Zero-point isotope shift between ¹²⁷I⁷⁹Br and ¹²⁷I⁸¹Br

The ¹Σ⁺ state of ¹²⁷I⁷⁹Br, not rotating, is modelled in cm⁻¹ on the whole line by

H = −0.779503 d²/dx² + V, V = 22360y² + 300y³ + 100y⁴ − 400y⁵, y = 1 − e⁻ˣ < 1.

Here x = 1.5(r − 2.496) for a bond length r in Å, and the reduced mass 48.6588 u gives the kinetic coefficient K = 0.779503. V was fitted to CCSD(T)/def2-TZVPP energies from 2.30 to 2.80 Å (rms error 0.3 cm⁻¹ about its unrounded minimum) and made to keep a single well outside that range; the rounded numbers define H.

For ¹²⁷I⁸¹Br (reduced mass 49.411 u) V is the same and K = 0.767636. With E(K) the lowest eigenvalue, bound Δ = E(0.779503) − E(0.767636), and the rms spread of r in ¹²⁷I⁷⁹Br. All claims are about this model, not about experiment.

Bounds, including derived ones and any figure marked "at least", are rounded outwards (lower ones down, upper ones up). Percentages of Δ come from the printed bounds, and ⟨V⟩ is the printed upper bound less the kinetic energy.

Sturm's theorem gives V ≥ 22284(y + 3×10⁻⁵)² − 0.006, a Morse curve, so at each K used below

E(K) ≥ 1.00003√(22284K) − K/4 − 0.006.

This is 131.600 for ¹²⁷I⁷⁹Br and 130.595 for ¹²⁷I⁸¹Br. The state exp(−px − be⁻ˣ) has kinetic energy Kp/2. For ¹²⁷I⁷⁹Br, p = 168.91 and b = 169.4 give 65.8329259 and ⟨V⟩ ≈ 65.9989405, so E ≤ 131.8318664, with energy variance 0.01424. For ¹²⁷I⁸¹Br, p = 170.21 and b = 170.7 give 65.3296618 and ⟨V⟩ ≈ 65.4963021, so E ≤ 130.8259639, with energy variance 0.01358. From V ≥ 22200y², the next levels are at least 392.8 and 389.9. Temple's inequality subtracts 0.01424/260.97 and 0.01358/259.07, leaving the lower bounds 131.8318117 and 130.8259114.

Subtracting gives 0.77 ≤ Δ ≤ 1.24 with the Morse bound. But H is linear in K, so E(K) is concave, and the slope Δ/0.011867 lies between those of chords reaching a distance h further out on either side, to fictitious masses. Errors in E are then multiplied by 0.011867/h, while curvature costs more as h grows. With h = 0.1, the Morse formula gives E(0.879503) ≥ 139.774 and E(0.667636) ≥ 121.804, so

(139.774 − 131.8318664)/0.1 ≤ Δ/0.011867 ≤ (130.8259639 − 121.804)/0.1, or 0.94 ≤ Δ ≤ 1.08.

The table repeats this with three grades of bound on E, each also calculated at the fictitious masses. The last multiplies the trial state by a sextic in y (4 ms per mass), which gives [131.8318482, 131.8318483] and [130.8259465, 130.8259466] for the two real ones.

Δ from | Morse | Temple | Temple, 7 functions
subtraction | [0.77, 1.24] | [1.00584, 1.00596] | [1.0059016, 1.0059018]
h = 0.4 | [0.88, 1.20] | [0.89, 1.20] | [0.89, 1.20]
h = 0.1 | [0.94, 1.08] | [0.971, 1.046] | [0.971, 1.046]
h = 0.03 | [0.89, 1.11] | [0.992, 1.020] | [0.992, 1.020]
h = 0.008 | [0.65, 1.36] | [0.999, 1.013] | [0.999, 1.013]
h = 0.002 | [−0.4, 2.4] | [1.0010, 1.0110] | [1.0014, 1.0105]

With the Morse bound, chords at h = 0.1 narrow the width from 47% of Δ to 14%. With Temple's, subtraction (0.012% of Δ) beats the best chords (0.99%, at h = 0.002). With 7 functions, subtraction (2.0×10⁻⁵% of Δ) beats the best chords (0.90%, at h = 0.002). The table's best ends give 1.0059016 ≤ Δ ≤ 1.0059018 cm⁻¹. The harmonic rule √22360·(√0.779503 − √0.767636) = 1.0087891 is too high by at least 0.0028; less the Morse term 0.011867/4 it is 1.0058224, too low by at least 7.9×10⁻⁵.

The slope dE/dK is ⟨−d²/dx²⟩. Chords to K = 0.779503 ± 0.0008, with 11 functions, put it between 84.418 and 84.462, so Heisenberg's inequality gives Var x ≥ 1/(4·84.462). In the other direction, the sum rule Σₙ(Eₙ − E₀)|x₀ₙ|² = 0.779503 gives Var x ≤ 0.779503/(E₁ − E₀). From V ≥ 22300(y + 0.0002)² − 1, E₂ ≥ 653, and Lehmann's method with 10 functions proves E₁ − E₀ ≥ 262.524. Dividing by the scale 1.5 Å⁻¹, the rms spread of r in ¹²⁷I⁷⁹Br lies in [3.6270, 3.6328] pm. A grid solution has 3.6301 pm, with 0.29% of the sum rule beyond n = 1 (both uncertified). The harmonic value 3.62227 pm is too low by at least 0.0047 pm.

Gaps and ratios use the printed bounds unless stated. Intermediate decimals and uncertified values are each rounded from full precision, but the Morse term is subtracted from the harmonic rule as printed.